Energy bounds for the spin-½ Heisenberg chain with bonds from the substitution A → ABBB, B → AA

An infinite chain has spins Sₙ of length ½ (ħ = 1). A bond of type A adds −Sₙ·Sₙ₊₁ to H, and one of type B adds Sₙ·Sₙ₊₁. The letters are those of the infinite word that A → ABBB, B → AA generates. Bound the ground-state energy per site, e.

Bounds are rounded outwards (lower ones down, upper ones up). Gaps come from the printed bounds.

The word begins ABBBAAAAAAABBBABBBABBBAB. The letter counts transform by [[1, 2], [3, 0]], with leading eigenvalue 3, so A and B have frequencies 1/2 and 1/2. Counting longer words in the substituted ones gives theirs likewise. Share each term equally among the windows of three spins that hold it. H is the sum of the windows' operators, so e is at least the mean of their lowest levels.

bonds | frequency | operator | lowest level
AA | 1/3 | −0.5 S₁·S₂ − 0.5 S₂·S₃ | −0.25
AB | 1/6 | −0.5 S₁·S₂ + 0.5 S₂·S₃ | −√3/4 ≈ −0.4330
BA | 1/6 | 0.5 S₁·S₂ − 0.5 S₂·S₃ | −√3/4 ≈ −0.4330
BB | 1/3 | 0.5 S₁·S₂ + 0.5 S₂·S₃ | −0.5

So e ≥ −0.3944.

On four spins equal shares give −0.3920. Shares may depend on the word, if they still add up along the chain. These optimized and rounded ones do better:

bonds | frequency | operator | lowest level
AAA | 5/18 | −0.2 S₁·S₂ − 0.6 S₂·S₃ − 0.2 S₃·S₄ | −0.25
AAB | 1/18 | −0.2 S₁·S₂ − 0.3 S₂·S₃ | −0.125
ABB | 1/6 | −0.5 S₁·S₂ + 0.7 S₂·S₃ + 0.3 S₃·S₄ | −0.62223
BAA | 1/18 | −0.3 S₂·S₃ − 0.2 S₃·S₄ | −0.125
BAB | 1/9 | 0 | 0
BBA | 1/6 | 0.3 S₁·S₂ + 0.7 S₂·S₃ − 0.5 S₃·S₄ | −0.62223
BBB | 1/6 | 0.3 S₁·S₂ + 0.4 S₂·S₃ + 0.3 S₃·S₄ | −(5 + 2√7)/20 ≈ −0.51458

So e ≥ −0.3766.

On five spins equal shares give −0.3812. These optimized and rounded ones do better:

bonds | frequency | operator | lowest level
AAAA | 2/9 | −0.5 S₂·S₃ − 0.5 S₃·S₄ | −0.25
AAAB | 1/18 | 0 | 0
AABB | 1/18 | −0.5 S₁·S₂ − 0.7 S₂·S₃ + 0.4 S₃·S₄ + 0.2 S₄·S₅ | −0.5720
ABBB | 1/6 | −0.3 S₁·S₂ + 0.5 S₂·S₃ + 0.3 S₃·S₄ + 0.1 S₄·S₅ | −0.5175
BAAA | 1/18 | 0 | 0
BABB | 1/9 | −0.2 S₂·S₃ + 0.4 S₃·S₄ + 0.2 S₄·S₅ | −0.3494
BBAA | 1/18 | 0.2 S₁·S₂ + 0.4 S₂·S₃ − 0.7 S₃·S₄ − 0.5 S₄·S₅ | −0.5720
BBAB | 1/9 | 0.2 S₁·S₂ + 0.4 S₂·S₃ − 0.2 S₃·S₄ | −0.3494
BBBA | 1/6 | 0.1 S₁·S₂ + 0.3 S₂·S₃ + 0.5 S₃·S₄ − 0.3 S₄·S₅ | −0.5175

So e ≥ −0.3693.

From above, cut the chain into blocks in symmetrized ground states, so that cut bonds average to zero. For example, open blocks have ground energies −0.250 for A, −0.750 for B, −0.750 for AAA, −1.105 for AAB, −1.202 for ABB, −1.573 for BAB and −1.616 for BBB. Optimized cuts give e ≤ −0.291 for blocks of up to 2 spins, −0.326 for 4, −0.340 for 6, −0.344 for 8, −0.349 for 10, −0.351 for 12 and −0.352 for 14. With up to six, the main blocks are AAAAA (33% of the spins), BBBAB (22%) and BABBB (22%). After 6 substitutions A and B become blocks of 862 and 596 spins that tile the chain with the frequencies of A and B. On them, matrix-product states of bond dimension 16 have energies of at most −303.75 and −223.00, so the mean energy over the mean length gives e ≤ −0.3612.

In the optimized lower bounds below, each window may pass to the next any operator on their common spins, which can beat the shares printed above. A gap is the distance to −0.3612, as a fraction of |e| ≈ 0.3612.

spins | words | equal shares | gap | optimized | gap | time
3 | 4 | −0.3944 | 9.2% | −0.3944 | 9.2% | 0.09 s
4 | 7 | −0.3920 | 8.5% | −0.375 | 3.8% | 0.3 s
5 | 9 | −0.3812 | 5.5% | −0.3671 | 1.6% | 0.5 s
6 | 11 | −0.380 | 5.2% | −0.3654 | 1.2% | 1 s
7 | 13 | −0.376 | 4.1% | −0.3641 | 0.80% | 2 s
8 | 16 | −0.375 | 3.8% | −0.3637 | 0.69% | 14 s

Hence −0.3637 ≤ e ≤ −0.3612. The lower bound comes from the optimized windows of eight spins in this table, by a separate certificate that is not printed.